Temple's bound for an excited level of H₉⁸⁺ as an evenly spaced chain

Nuclei 1–9, each of charge 1, are fixed on the z axis at 0, 0.5, 1, 1.5, 2, 2.5, 3, 3.5 and 4. An electron in ℝ³, at distances r₁, …, r₉ from them, has H = −½Δ − 1/r₁ − … − 1/r₉ in atomic units. We enclose the lowest level E of symmetry σu from a trial function's mean ⟨H⟩ and variance σ².

Bounds are rounded outwards (lower ones down, upper ones up), and gaps come from the printed numbers. Each basis's ⟨H⟩ and Eckart's numerator are rounded up, and ρ and Eckart's denominator down.

The point group D∞h makes the sites within {1,9}, {2,8}, {3,7} and {4,6} equivalent. The distances, which the sums use unrounded, are
site | to 1,9 | to 2,8 | to 3,7 | to 4,6 | to 5 | others' charge/distance, summed
1 | 4 | 0.5, 3.5 | 1, 3 | 1.5, 2.5 | 2 | 5.44
2 | 0.5, 3.5 | 3 | 0.5, 2.5 | 1, 2 | 1.5 | 7.19
3 | 1, 3 | 0.5, 2.5 | 2 | 0.5, 1.5 | 1 | 7.90
4 | 1.5, 2.5 | 1, 2 | 0.5, 1.5 | 1 | 0.5 | 8.23
5 | 2 (×2) | 1.5 (×2) | 1 (×2) | 0.5 (×2) | – | 8.33

All trial functions below have E's symmetry. If ρ is at most the next level of that symmetry, then ⟨(H−E)(H−ρ)⟩ ≥ 0, so E ≥ ⟨H⟩ − σ²/(ρ − ⟨H⟩) once ⟨H⟩ < ρ. Birman–Schwinger with N Sturmian shells on each of the 9 sites and a bounded tail certifies these floors under the first three such levels:
N | lowest | second | third | time
2 | −9.11 | −7.75 | −6.35 | 20 ms
4 | −7.18 | −5.17 | −3.44 | 20 ms
6 | −6.80 | −4.58 | −3.02 | 30 ms
8 | −6.72 | −4.42 | −2.92 | 70 ms
12 | −6.70 | −4.35 | −2.87 | 0.3 s
20 | −6.686 | −4.337 | −2.858 | 2.3 s
So take ρ = −4.34.

As a first trial function u, add up
e^(−0.6rᵢ²) + 3e^(−5rᵢ²) for i = 1, and its negative for i = 9;
−3e^(−0.6rᵢ²) + 7e^(−5rᵢ²) for i = 2, and its negative for i = 8;
8e^(−0.6rᵢ²) + 10e^(−5rᵢ²) for i = 3, and its negative for i = 7;
2e^(−0.6rᵢ²) + 8e^(−5rᵢ²) for i = 4, and its negative for i = 6.
With T = −½Δ and V = T − H, normalized u has ⟨T⟩ = 2.49, ⟨V⟩ = 9.01, ‖Tu‖² = 15.83, 2⟨Tu,Vu⟩ = 61.85 and ⟨V²⟩ = 92.03. So ⟨H⟩ is in [−6.53, −6.52] and σ² = ‖Hu‖² − ⟨H⟩² ≈ 15.83 − 61.85 + 92.03 − 42.53, from unrounded integrals, is at most 3.48, which gives E ≥ −6.53 − 3.48/2.18 ≥ −8.13.

Now give each site Gaussians with exponents 0.05×2.5ʲ, j = 0–32 for s, 0–16 for p, 0–7 for d and 2–5 for f, and keep their combinations of that symmetry; the interval integrals take 49 s. Temple uses the Ritz vector, and Lehmann's bound is Temple's maximized over the basis, which grows in j or in angular momentum, whichever gives the smaller σ². The split is the percentage of σ² within 0.05 of a site, from 0.05 to 0.5, and beyond 0.5 (uncertified).
basis | size | ⟨H⟩ | σ² ≤ | split | Temple | Lehmann | its gap/(−E)
s, j≤4 | 20 | −6.584 | 3.33 | 35/53/12 | −8.07 | −7.87 | 19%
s, j≤7 | 32 | −6.682 | 1.18 | 85/15/<1 | −7.19 | −7.14 | 6.9%
s, j≤11 | 48 | −6.6837 | 0.231 | 88/12/<1 | −6.783 | −6.775 | 1.4%
s, j≤16 | 68 | −6.6837 | 0.0500 | 44/55/1 | −6.706 | −6.702 | 0.27%
sp, j≤16 | 153 | −6.68412 | 0.0224 | 90/8/2 | −6.6937 | −6.6934 | 0.14%
sp, j≤21 | 173 | −6.68412 | 0.00457 | 54/37/9 | −6.6861 | −6.6858 | 0.025%
spd, j≤21 | 205 | −6.684163 | 0.00211 | 98/1/1 | −6.68507 | −6.68504 | 0.013%
spd, j≤26 | 225 | −6.6841631 | 0.000247 | 86/7/7 | −6.684269 | −6.684263 | 0.0015%
spd, j≤32 | 249 | −6.6841631 | 5.30×10⁻⁵ | 35/34/31 | −6.684186 | −6.684181 | 0.00027%
spdf, j≤32 | 269 | −6.6841631 | 5.39×10⁻⁵ | 36/34/30 | −6.684187 | −6.684181 | 0.00027%
In the last row Temple's bound is 5.39×10⁻⁵/2.34 ≈ 2.3×10⁻⁵ under ⟨H⟩, and beats the Sturmian floor −6.686.

Raising the top exponent from 1.1×10⁷ to 1.1×10⁹ divides σ² by 8.5 and lifts Temple's bound by 0.00080, while the unrounded ⟨H⟩ moves by less than 10⁻⁹. A missing cusp costs variance in proportion to (charge × ψ)² at the site. The best ψ has |ψ| = 0.33 at {1,9}, |ψ| = 0.71 at {2,8}, |ψ| = 0.93 at {3,7}, |ψ| = 0.68 at {4,6} and |ψ| < 0.0001 at {5}, which, counting every site, predicts shares of 6%, 26%, 44%, 24% and <1% (rounded to total 100%); within 0.05 of the sites, the row spd, j≤21 has 6%, 26%, 44%, 24% and <1%.

Leaving out some of the 269 functions moves the two unrounded bounds as follows:
left out | ⟨H⟩ rises by | Lehmann falls by
j>11 | 6.2×10⁻⁶ | 0.081
exponents up to 0.125 | 2.7×10⁻⁷ | 2.2×10⁻⁶
p | 8.0×10⁻⁵ | 0.0036
d | 1.3×10⁻⁵ | 0.00042
f | <10⁻⁸ | 1.2×10⁻⁷
those on {1,9} | 0.00078 | 0.0016
those on {2,8} | 0.0035 | 0.015
those on {3,7} | 0.0059 | 0.060
those on {4,6} | 0.0032 | 0.0055
those on {5} | 1.4×10⁻⁵ | 0.00077

The second level's floor from N = 2, −7.75, is under E itself and can't serve as ρ. With ρ = −5.17 from N = 4, Temple's last gap would be 3.6×10⁻⁵ in place of 2.3×10⁻⁵. Lehmann's method with two levels under ρ = −2.86 gives E ≥ −6.684174. Its floor for the second level of this symmetry, with the second Ritz value, puts that level in [−4.333363, −4.333337], which is [2.350800, 2.350837] above E. By Eckart's inequality, at most (⟨H⟩ − E)/(ρ − E) ≤ 1.1×10⁻⁵/2.34 ≤ 4.8×10⁻⁶ of the last Ritz vector's squared norm lies outside the true state. Altogether −6.684174 ≤ E ≤ −6.6841631.